Closed-form bounds for a benzenoid C₃₄H₂₀ hydrocarbon of eight rings in the Hubbard model

The molecule is C₃₄H₂₀, with the SMILES c1ccc2cc3c(cc2c1)c1ccc2ccccc2c1c1c2ccccc2c2ccccc2c31. Its 34 carbons, numbered in that order, have one π orbital each, and the 41 bonds are 1–2–…–10, 11–12–…–34, 1–10, 4–9, 6–34, 7–11, 11–20, 14–19, 21–34, 22–27 and 28–33. The Hamiltonian is H = −t Σ hᵢⱼ + U Σ nᵢ↑nᵢ↓, where hᵢⱼ = Σσ (c†ᵢσ cⱼσ + h.c.) hops along a bond. Here t = 1 and U = 2.4, so energies are in units of t.

We bracket E₀, the lowest energy of this finite lattice model with 34 π electrons, from the bond graph and its spectrum. Working figures are rounded, while bounds come from interval arithmetic.

Bounds are rounded outwards (lower ones down, upper ones up), and working figures to the nearest. Gaps and percentages come from the printed bounds.

The graph is bipartite, with the 17 atoms 1, 3, 5, 7, 9, 12, 14, 16, 18, 20, 22, 24, 26, 28, 30, 32 and 34 on one sublattice and 17 on the other, so by Lieb's theorem the ground state has spin 0. Its adjacency matrix A has no zero eigenvalues, and the eigenvalues are ±x, where y = x² solves y¹⁷ − 41y¹⁶ + 758y¹⁵ − … − 2809 = 0. So x = 2.6525, 2.3540, 2.2969, 1.9784, 1.9517, 1.6491, 1.5594, 1.3747, 1.3154, 1.2385, 1.1767, 1.0971, 0.9113, 0.7925, 0.6808, 0.6773 and 0.3865. Dropping the repulsion gives E₀ ≥ −2Σx ≥ −48.186.

Langer and Mattis's bound splits H − 20.4 by spin, into two copies of Tσ + 0.6Σsᵢ(nᵢσ − ½), where Tσ is one spin's hopping and sᵢ = 2nᵢ,−σ − 1 = ±1 is conserved. With s the diagonal matrix of those signs, each is at least −½tr√(A² + 0.36 − 0.6(As + sA)). Changing sign on one sublattice reverses only the last term, so by concavity it can be dropped:
E₀ ≥ 20.4 − tr√(A² + 0.36) ≈ 20.4 − 2(2.7195 + 2.4293 + 2.3740 + 2.0674 + 2.0418 + 1.7549 + 1.6708 + 1.4999 + 1.4458 + 1.3762 + 1.3208 + 1.2505 + 1.0911 + 0.9940 + 0.9075 + 0.9048 + 0.7137) = −32.7240, and the certified bound is E₀ ≥ −32.725.

Counting closed walks avoids the eigenvalues. From tr A² = 82, Jensen's inequality gives E₀ ≥ 20.4 − 34√(41/17 + 0.36) ≥ −36.206. The graph has 41 bonds, 62 two-bond paths, 97 three-bond paths, 14 three-armed stars and eight 6-cycles, so tr A⁴ = 2×41 + 4×62 = 330 and tr A⁶ = 2×41 + 12×62 + 6×97 + 12×14 + 12×8 = 1672. The Gauss rule with these moments of y = x² has nodes at the roots of 1124y² − 7447y + 7051, 1.144544 and 5.480901, with weights 24.064124 and 9.935876. It can only overestimate √(y + 0.36), whose fourth derivative is negative, so E₀ ≥ −33.131, which recovers 88% of the 3.481 that Jensen lost.

For upper bounds, let the two spins fill the negative levels of −A with opposite staggered potentials ±Δ. At Δ = 0.3, with ω = √(x² + Δ²), each eigenvalue ±x contributes −x²/ω to the hopping energy and Δ/ω to the total staggered moment.

x | eigenvalues | ω | x²/ω | Δ/ω
2.6525 | 2 | 2.6694 | 2.6357 | 0.1124
2.3540 | 2 | 2.3730 | 2.3352 | 0.1264
2.2969 | 2 | 2.3164 | 2.2776 | 0.1295
1.9784 | 2 | 2.0010 | 1.9561 | 0.1499
1.9517 | 2 | 1.9746 | 1.9291 | 0.1519
1.6491 | 2 | 1.6762 | 1.6224 | 0.1790
1.5594 | 2 | 1.5880 | 1.5313 | 0.1889
1.3747 | 2 | 1.4071 | 1.3430 | 0.2132
1.3154 | 2 | 1.3492 | 1.2824 | 0.2224
1.2385 | 2 | 1.2743 | 1.2037 | 0.2354
1.1767 | 2 | 1.2143 | 1.1403 | 0.2471
1.0971 | 2 | 1.1374 | 1.0582 | 0.2638
0.9113 | 2 | 0.9594 | 0.8656 | 0.3127
0.7925 | 2 | 0.8474 | 0.7412 | 0.3540
0.6808 | 2 | 0.7440 | 0.6230 | 0.4032
0.6773 | 2 | 0.7408 | 0.6192 | 0.4050
0.3865 | 2 | 0.4893 | 0.3053 | 0.6131

The hopping energy is −46.9386, and the moment per atom is m = 0.25341. Each atom's double occupancy is (1 − mᵢ²)/4, and uneven moments only lower the total, so this spin-density wave's repulsion is at most 20.4(1 − m²) ≈ 19.0900, and E₀ ≤ −27.848. A self-consistent unrestricted determinant reaches −27.881, with |n↑ − n↓| = 0.42 (5), 0.41 (8), 0.37 (3), 0.36 (10, 13), 0.33 (1, 12, 15), 0.32 (2, 18), 0.30 (32), 0.29 (16, 17, 23, 26, 29, 34), 0.27 (20, 21, 24, 25, 30, 31), 0.26 (7, 11), 0.25 (6), 0.24 (4, 9), 0.22 (14, 19, 27, 28) and 0.21 (22, 33) on the atoms in brackets.

The free determinant Φ can also be mixed with Σ(nᵢ↑ − ½)(nᵢ↓ − ½)Φ. Φ's bond orders pᵢⱼ = (sign A)ᵢⱼ run from 0.443 on 27–28 to 0.745 on 12–13. Before rounding, they have Σp⁴ = 5.670 over all pairs and Σp³ = 8.851 over bonds. By Wick's theorem the new state has norm² v = (34 + 2×5.670)/16 = 2.834, and lies (48.186 + 2×8.851)/(4v) = 5.812 above Φ. This two-state mixture has about −27.786 + 2.906 − √(2.906² + 5.76v), and gives E₀ ≤ −29.856.

With the two-state mixture, −32.725 ≤ E₀ ≤ −29.856, a gap of 9.6% of that state's binding energy from separate atoms. Redoing the closed-form constructions at other U, with Δ retuned (to 0, the free determinant, for U ≤ 2), gives:

U | E₀ ≥ | ≤ spin-density wave | ≤ two-state mixture | gap to the best of these
0.5 | −44.176 | −43.935 | −44.055 | 0.27%
1 | −40.625 | −39.685 | −40.138 | 1.2%
2 | −34.716 | −31.185 | −32.727 | 6.1%
4 | −26.360 | −18.785 | −18.613 | 40%
8 | −17.156 | −10.005 | 8.944 | 71%
16 | −9.690 | −5.092 | 63.631 | 90%